An interlayer exciton in a magnetic field

The carriers' planes are d = 1 apart, so v = 1/√(r² + 1). In excitonic units the relative motion in the continuum plane has H = −½∇² + V, with V = −v + 0.125r² for equal masses and zero pseudomomentum in a field B = 1. Enclose E, the lowest level with angular momentum m = 3.

Bounds are rounded outwards (lower ones down, upper ones up), and coefficients so as to lower each tangent and raise the parabola. Gaps and percentages come from the printed numbers.

On radial functions, with measure r dr, H = −½(d²/dr² + (1/r)d/dr) + 4.5/r² + V. Near 0, v ≈ 1 − 0.5r², and far out v ≈ 1/r − 0.5/r³. Since V ≥ −1/r, the Coulomb level with no nodes, n = 7/2, gives E ≥ −1²/(2·3.5²) = −2/49. V is convex in 1/r, so it lies above its tangent at r = 2.6, 2.488 − 5.208/r. Hence E ≥ 2.488 − 5.208²/(2·3.5²) ≥ 1.38. V is concave in r², so it lies below the parabola −0.5 + 0.146r² that touches at r = 2.7. Its frequency is ω = √0.292, so E ≤ −0.5 + 4ω ≤ 1.662.

The positive function ψ = r³ (r + 32)^(576) exp(−18.065r) has
  Hψ/ψ = V − 163.1721125 + 0.2275/r + 10468.44/(r + 32) − 165600/(r + 32)².
Interval arithmetic shows that this exceeds 1.62 everywhere, so by Barta's theorem E does too.
Some values, each from the unrounded v:
r | r·v | V | tangent | parabola | Hψ/ψ
0.08 | 0.0797 | −0.996 | −62.6 | −0.499 | 4.09
0.3 | 0.287 | −0.947 | −14.9 | −0.487 | 2.01
0.7 | 0.573 | −0.758 | −4.95 | −0.428 | 1.66
1 | 0.707 | −0.582 | −2.72 | −0.354 | 1.63
2 | 0.894 | 0.0528 | −0.116 | 0.0840 | 1.64
3 | 0.949 | 0.809 | 0.752 | 0.814 | 1.63
4 | 0.970 | 1.76 | 1.19 | 1.84 | 1.65
7 | 0.990 | 5.98 | 1.74 | 6.65 | 2.39
10 | 0.995 | 12.4 | 1.97 | 14.1 | 4.62

Temple's E ≥ ⟨H⟩ − variance/(ρ − ⟨H⟩) needs a floor ρ under all but one level of m = 3. The tangent at r = 2.9, with n = 9/2, gives 3.119 − 6.943²/(2·4.5²) ≥ 1.928. Counting nodes in a staircase below V gives ρ = 2.62. The trial φ = r³ (1 + 1.8r)exp(−1.8r) has Hφ = r³ (12.96 − 2.916r)exp(−1.8r) + Vφ, so ⟨H⟩ ≈ 1.08000 − 0.37666 + 0.99023 = 1.69357, the first term being kinetic, with variance 0.144. Subtracting 0.144/0.926 gives E ≥ 1.53.

Lehmann's and Ritz's bounds from r³ (1 + αr)exp(−αr), with a geometric sequence of α chosen afresh in each row. The moments (uncertified) are Ritz's, and the variance is that of the mixture with the highest Temple bound. Gaps are relative to the last ⟨v⟩.
functions | first α | ratio | ⟨r⟩ | ⟨v⟩ | variance | lower | upper | gap/⟨v⟩ | seconds, given the α
1 | 1.8 | – | 2.67 | 0.377 | 0.14 | 1.53 | 1.70 | 0.46 | 0.004
2 | 2 | 1.3 | 2.69 | 0.370 | 0.050 | 1.604 | 1.656 | 0.14 | 0.004
3 | 2.3 | 1.2 | 2.65 | 0.372 | 0.019 | 1.622 | 1.641 | 0.051 | 0.005
5 | 2 | 1.2 | 2.63 | 0.373 | 0.011 | 1.6304 | 1.6354 | 0.013 | 0.007
8 | 2 | 1.2 | 2.63 | 0.372 | 0.0011 | 1.63380 | 1.63437 | 0.0015 | 0.01
12 | 0.9 | 1.2 | 2.63 | 0.372 | 3.3e-5 | 1.634194 | 1.634223 | 7.8e-5 | 0.01
17 | 0.5 | 1.2 | 2.63 | 0.372 | 1.0e-5 | 1.6342121 | 1.6342208 | 2.3e-5 | 0.02

So 1.6342121 ≤ E ≤ 1.6342208. Half of the variance comes from r < 2.7 with one function, and from r < 6.0 with 17. Relative to ⟨v⟩, the earlier lower bounds fall short of the best upper one by 450% (Coulomb), 68% (tangent) and 3.8% (Barta).

Some low levels:
m, level | tangent | parabola | lower | upper
0, 1 | −0.51 | −0.113 | −0.18076 | −0.18073
1, 1 | 0.2249 | 0.5366 | 0.48341 | 0.48342
0, 2 | 0.2249 | 1.1132 | 1.01449 | 1.01454
2, 1 | 0.828 | 1.1132 | 1.07593 | 1.07596
1, 2 | 0.828 | 1.662 | 1.57306 | 1.57324
0, 3 | 0.828 | 2.197 | 2.0884 | 2.0895
So 2p lies at least 0.531 below 2s.